Order of two Bloch levels at k = (1/2, 1/2, 0) in a body-centred tetragonal lattice with space group I4₁/amd

A particle in the infinite continuum has H = −∇² + V, with

V = −0.4 C₁ − 0.2 C₂
C₁ = cos x cos z − sin y sin z
C₂ = cos 2x − cos 2y

The coordinates are the phases bᵢ·r of the conventional cell's reciprocal basis, so ∇² = ∂x² + ∂y² + 1.5∂z², with energies in units of ħ²b₁²/2m. Reciprocal vectors G = (h, j, l) have integer entries with h + j + l even, and |G|² = h² + j² + 1.5l².

At Bloch vector k = (1/2, 1/2, 0), sector A is even under (x, y, z) → (−y + π/2, −x + 3π/2, z + π/2), and odd under (−x, −y, −z). Sector B is odd under (−x, −y, −z) and (−y + π/2, −x + 3π/2, z + π/2). Bound their lowest levels, E_A and E_B, and Δ = E_B − E_A.

Bounds are rounded outwards (lower ones down, upper ones up). Percentages and bounds on Δ come from the printed numbers.

Term by term V ≥ −(0.4×2 + 0.2×2) = −1.2, and subdividing the cell proves V ≥ v = −0.966.

Sector A has symmetrized waves of kinetic energy 0.5, 2, 2.5, …, of which nine are needed.

function | kinetic energy t | mean square
f₁ = sin(x/2 + y/2) | 0.5 | 1/2
f₂ = sin(x/2 − y/2 + z) | 2 | 1/2
f₃ = sin(3x/2 − y/2) + sin(x/2 − 3y/2) | 2.5 | 1
f₄ = sin(3x/2 + y/2 + z) − sin(x/2 + 3y/2 − z) | 4 | 1
f₅ = sin(3x/2 + y/2 − z) + sin(x/2 + 3y/2 + z) | 4 | 1
f₆ = sin(5x/2 + y/2) − sin(x/2 + 5y/2) | 6.5 | 1
f₇ = cos(x/2 + y/2) sin 2z | 6.5 | 1/4
f₈ = sin(5x/2 − y/2 + z) − sin(x/2 − 5y/2 + z) | 8 | 1
f₉ = sin(3x/2 − y/2 + 2z) − sin(x/2 − 3y/2 + 2z) | 8.5 | 1

C₁f₁ = −(1/2) f₂ + (1/4) f₄ + (1/4) f₅
C₂f₁ = −(1/2) f₃ + (1/2) f₆
Vf₁ = 0.2 f₂ + 0.1 f₃ − 0.1 f₄ − 0.1 f₅ − 0.1 f₆
C₁f₂ = −(1/2) f₁ + (1/4) f₃ + (1/2) f₇ + (1/4) f₉
C₂f₂ = −(1/2) f₅ + (1/2) f₈
Vf₂ = 0.2 f₁ − 0.1 f₃ + 0.1 f₅ − 0.2 f₇ − 0.1 f₈ − 0.1 f₉

So f₁ has energy θ = 0.5, and squared couplings (after normalization) w₂ = 0.2² = 0.04, w₃ = 0.1²×2 = 0.02, w₄ = 0.1²×2 = 0.02, w₅ = 0.1²×2 = 0.02 and w₆ = 0.1²×2 = 0.02. Orthogonal to f₁ and f₂, H ≥ t + v ≥ 2.5 − 0.966 = 1.534. So E = 0.4293 is a lower bound if the Schur complement of H − E on f₁ and f₂ is nonnegative. Each other function lowers that by at most the product of its couplings over t + v − E, which leaves 1/2 × [[a, b], [b, c]], with
a = 0.0707 − 0.02/1.1047 − 0.04/2.6047 − 0.02/5.1047 ≥ 0.03332
c = 1.5707 − 0.02/1.1047 − 0.02/2.6047 − 0.02/5.1047 − 0.02/6.6047 − 0.02/7.1047 ≥ 1.53515
|b| = |0.2 + 0.02/1.1047 + 0.02/2.6047| ≤ 0.22579
As a > 0 and ac ≥ b², E_A ≥ 0.4293. From above, f₁ + u f₂ has energy (0.5 + 0.4 u + 2 u²)/(1 + u²), and u = −0.13 gives E_A ≤ 0.4738.

Sector B starts at t = 2, 2.5, 4, …, of which eleven are needed.

function | t | mean square
g₁ = sin(x/2 − y/2 − z) | 2 | 1/2
g₂ = sin(3x/2 − y/2) − sin(x/2 − 3y/2) | 2.5 | 1
g₃ = sin(3x/2 + y/2 + z) + sin(x/2 + 3y/2 − z) | 4 | 1
g₄ = sin(3x/2 + y/2 − z) − sin(x/2 + 3y/2 + z) | 4 | 1
g₅ = sin(3x/2 − 3y/2 + z) | 6 | 1/2
g₆ = sin(x/2 + y/2) cos 2z | 6.5 | 1/4
g₇ = sin(5x/2 − y/2 + z) + sin(x/2 − 5y/2 + z) | 8 | 1
g₈ = sin(5x/2 − y/2 − z) − sin(x/2 − 5y/2 − z) | 8 | 1
g₉ = sin(5x/2 − 3y/2) + sin(3x/2 − 5y/2) | 8.5 | 1
g₁₀ = sin(3x/2 − y/2 − 2z) + sin(x/2 − 3y/2 − 2z) | 8.5 | 1
g₁₁ = sin(7x/2 − y/2) + sin(x/2 − 7y/2) | 12.5 | 1

C₁g₁ = (1/4) g₂ − (1/2) g₆ + (1/4) g₁₀
C₂g₁ = −(1/2) g₃ + (1/2) g₈
Vg₁ = −0.1 g₂ + 0.1 g₃ + 0.2 g₆ − 0.1 g₈ − 0.1 g₁₀
C₁g₂ = (1/2) g₁ + (1/4) g₃ − (1/4) g₄ − (1/2) g₅ + (1/4) g₇ + (1/4) g₈
C₂g₂ = −(1/2) g₉ + (1/2) g₁₁
Vg₂ = −0.2 g₁ − 0.1 g₃ + 0.1 g₄ + 0.2 g₅ − 0.1 g₇ − 0.1 g₈ + 0.1 g₉ − 0.1 g₁₁

Here θ = 2, and w₂ = 0.1²×2 = 0.02, w₃ = 0.1²×2 = 0.02, w₆ = 0.2²/2 = 0.02, w₈ = 0.1²×2 = 0.02 and w₁₀ = 0.1²×2 = 0.02. Keeping g₁ and g₂, with E = 1.936 below 4 − 0.966:
a = 0.064 − 0.02/1.098 − 0.02/3.598 − 0.02/5.098 − 0.02/5.598 ≥ 0.0327
c = 1.128 − 0.04/1.098 − 0.04/3.098 − 0.04/5.098 − 0.02/5.598 − 0.02/9.598 ≥ 1.0651
|b| = |−0.2 + 0.02/1.098 − 0.02/5.098| ≤ 0.1858
As a > 0 and ac ≥ b², E_B ≥ 1.936. From above, g₁ + u g₂ has energy (2 − 0.4 u + 5 u²)/(1 + 2 u²), and u = 0.19 gives E_B ≤ 1.963.

So far 1.4622 ≤ Δ ≤ 1.5337, which already puts A lower. Now let P project on a sector's n functions of least kinetic energy, listed above or not. Ritz's upper bound ignores the rest. Schur's lower bound keeps the couplings to them, but lowers V to −0.966 among them. Aronszajn's lowers W = V + 0.966 ≥ 0 to WP(PWP)⁻¹PW, and also bounds the second level, which Temple's inequality needs.

sector | n | Ritz (upper) | Schur | Aronszajn | Temple | (upper − best lower)/splitting | time
A | 1 | 0.500 | 0.400 | 0.408 | 0.307 | 6.1% | 4 ms
A | 3 | 0.462 | 0.439 | 0.440 | 0.417 | 1.5% | 4 ms
A | 7 | 0.4486 | 0.4439 | 0.4440 | 0.4328 | 0.31% | 4 ms
A | 16 | 0.444664 | 0.444635 | 0.444636 | 0.444466 | 0.0019% | 5 ms
B | 1 | 2.00 | 1.49 | 1.51 | −8.68 | 33% | 4 ms
B | 4 | 1.957 | 1.941 | 1.941 | 1.832 | 1.1% | 4 ms
B | 9 | 1.9473 | 1.9433 | 1.9434 | 1.9081 | 0.26% | 4 ms
B | 22 | 1.9439328 | 1.9439241 | 1.9439242 | 1.9437243 | 0.00057% | 6 ms

Hence 1.4992602 ≤ Δ ≤ 1.4992968, and A is lower. Among all the levels at this k (uncertified), E_A is shared by bands 1 and 2 and E_B is shared by bands 3 and 4.

First-order perturbation theory gives Δ = 1.5. Second order gives 0.5 − 0.04/1.5 − 0.02/2 − 0.04/3.5 − 0.02/6 ≈ 0.4486 for A, which is provably too high, by about 0.26% of |Δ|. For B it gives 2 − 0.02/0.5 − 0.02/2 − 0.02/4.5 − 0.02/6 − 0.02/6.5 ≈ 1.9391, which is provably too low, by about 0.32% of |Δ|.

Against E_A ≈ 0.444638 (from a more precise calculation), at n = 7 the Ritz value, 0.448567, is 0.003929 too high and the Schur bound, 0.443949, is 0.000689 too low. The omitted part of the state has mean kinetic energy 6.6 and mean potential −0.07 (uncertified), where the bound assumes −0.966. Giving every omitted function the least of their kinetic energies, 6.5, makes the Schur bound 0.443852, which multiplies its error by 1.1. Using the floor −1.2 instead makes the Schur bound 0.443730, which multiplies its error by 1.3.